Quantum free energy of scalar vibrations on a three-dimensional net with coordination 5, 6 and 7 at T = 1/8

The infinite net has sites A, B and C in each cell (r₁,r₂,r₃). The bonds are A–B, A–B(1,0,0), A–B(1,1,0), A–B(1,0,−1), A–C, A–C(0,0,−1), B–C, B–C(0,−1,0), B–C(−1,−1,0) and their translates, where a bare letter means cell 0. Each site has one displacement u, with mass 1. Bonds have energy ½κ(u − u′)², with κ = 1 on every bond. With ħ and Boltzmann's constant 1, bound W, the excess of the quantum over the classical free energy per mode.

Bounds are rounded outwards (lower ones down, upper ones up), and the gaps between them come from the printed numbers. The factor by which the site weights grow is rounded up to a multiple of 1/2.

W is the mean of g = T ln(sinh y/y), y = 4√x, over the eigenvalues x = ω² of D, the matrix of force constants. As a sum of T ln(1 + x/ν²) over Matsubara frequencies ν, g(x) has derivatives of alternating sign. The absolute entries of D map the site weights (5, 6, 4) to (62, 74, 48), at most 25/2 times as much, so x ≤ 25/2.

Summing the squares in a row of Dᵏ gives the diagonal of D²ᵏ.
At A, D²: 6² + 6×1² = 42; D⁴: 42² + 2×13² + 2×12² + 11² + 9² + 4×2² + 20×1² = 2628; D⁶: 322² + 142² + 140² + 2×123² + 102² + 66² + 4×34² + 7×18² + 2×17² + 6×16² + 2×15² + 3×14² + 2×4² + 8×3² + 21×2² + 16×1² = 198714.
At B, D²: 7² + 7×1² = 56; D⁴: 56² + 2×13² + 3×12² + 2×11² + 7×2² + 14×1² = 4190; D⁶: 476² + 142² + 140² + 2×123² + 122² + 2×104² + 2×37² + 4×36² + 32² + 4×19² + 4×18² + 3×16² + 3×14² + 5×4² + 8×3² + 22×2² + 18×1² = 346414.
At C, D²: 5² + 5×1² = 30; D⁴: 30² + 12² + 3×11² + 9² + 3×2² + 18×1² = 1518; D⁶: 204² + 122² + 2×104² + 102² + 66² + 2×34² + 32² + 3×18² + 5×16² + 4×15² + 6×14² + 3×4² + 4×3² + 19×2² + 22×1² = 100738.

For k = 0, 1, …, the moments mₖ = ⟨xᵏ⟩ begin 1, 6, 128/3, 334, 8336/3, 24096, 645866/3, 1967048. The means of (25/2 − x)xᵏ begin 13/2, 97/3, 598/3, 4189/3, 31912/3, 257734/3.

A Gauss, Radau or Lobatto rule replaces the spectrum by a few weighted nodes with the same moments up to order K, fixing none, one or both ends of x's range as nodes. The others are the roots of a polynomial that is orthogonal under the weight which vanishes at those ends. The rule integrates a Hermite interpolant of g, whose remainder has one sign, so rules with a node at 0 give lower bounds and the others upper bounds.
K = 1: Lobatto gives (13/25) g(0) + (12/25) g(25/2), so W ≥ 0.647.
   Gauss gives g(6), so W ≤ 0.853.
K = 2: Radau gives (5/32) g(0) + (27/32) g(64/9), so W ≥ 0.802.
   Radau gives (507/587) g(194/39) + (80/587) g(25/2) ≈ 0.6521 + 0.1840, so W ≤ 0.837.
K = 3: Lobatto gives 0.1004 g(0) + 0.8279 g(598/97) + 0.07169 g(25/2) ≈ 0 + 0.718 + 0.097, so W ≥ 0.815.
   Gauss, from the roots of 30x² − 351x + 826, gives 0.4710 g(3.264) + 0.5290 g(8.436) ≈ 0.2682 + 0.5602, so W ≤ 0.829.
K = 4: Radau, from the roots of 413x² − 5448x + 15751, gives 0.04345 g(0) + 0.545000 g(4.27951) + 0.411553 g(8.91178) ≈ 0 + 0.372537 + 0.451058, so W ≥ 0.8235.
   Radau, from the roots of 4504x² − 47359x + 97458, gives 0.37405 g(2.8074) + 0.59978 g(7.7074) + 0.026167 g(25/2) ≈ 0.19201 + 0.60011 + 0.03532, so W ≤ 0.8275.
K = 5: Lobatto, from the roots of 16243x² − 196814x + 511885, gives 0.03147 g(0) + 0.4675 g(3.780) + 0.48756 g(8.3367) + 0.01344 g(25/2) ≈ 0 + 0.2941 + 0.5125 + 0.0181, so W ≥ 0.8247.
   Gauss, from the roots of 2053x³ − 35178x² + 173024x − 222918, gives 0.2097 g(2.021) + 0.5031 g(5.721) + 0.28722 g(9.3934) ≈ 0.0853 + 0.4161 + 0.3253, so W ≤ 0.8267.
K = 6: Radau, from the roots of 37153x³ − 702995x² + 4006856x − 6565777, gives 0.0167524 g(0) + 0.297365 g(2.8459) + 0.456347 g(6.4537) + 0.229536 g(9.622) ≈ 0 + 0.15409 + 0.40785 + 0.26386, so W ≥ 0.82580.
   Radau, from the roots of 1208227x³ − 19255030x² + 86603754x − 99862518, gives 0.166890 g(1.77667) + 0.472767 g(5.18128) + 0.355072 g(8.97866) + 0.0052706 g(25/2) ≈ 0.061850 + 0.366572 + 0.390974 + 0.007115, so W ≤ 0.82652.

Gaps are relative to the last row's midpoint, W ≈ 0.826, and some odd K are skipped.
K | W ≥ | W ≤ | gap/W
6 | 0.82580 | 0.82652 | 0.087%
7 | 0.82597 | 0.82636 | 0.047%
8 | 0.82613 | 0.82632 | 0.023%
10 | 0.826220 | 0.826269 | 0.0059%
12 | 0.826240 | 0.826256 | 0.0019%
14 | 0.8262463 | 0.8262510 | 0.00057%
16 | 0.8262481 | 0.8262497 | 0.00019%
These rules and 16 exact moments took 0.2 s. The Wigner–Kirkwood series begins 2 − 1024/135 + 171008/2835 − 8536064/14175 ≈ −547.5, with growing terms. At K = 8, knowing only x ≤ 25 gives W ≤ 0.82634, and having no ceiling W ≤ 0.82636, which multiply the gap by 1.1 and 1.2.

The derivatives of √x and ln x alternate too, so the K = 16 rules put the zero-point energy per mode at 1.18972 ≤ ⟨ω⟩/2 ≤ 1.18989. For the classical free energy T⟨ln(ω/T)⟩ they give only the upper bound 0.3637, since the lower rule has a node at ω = 0.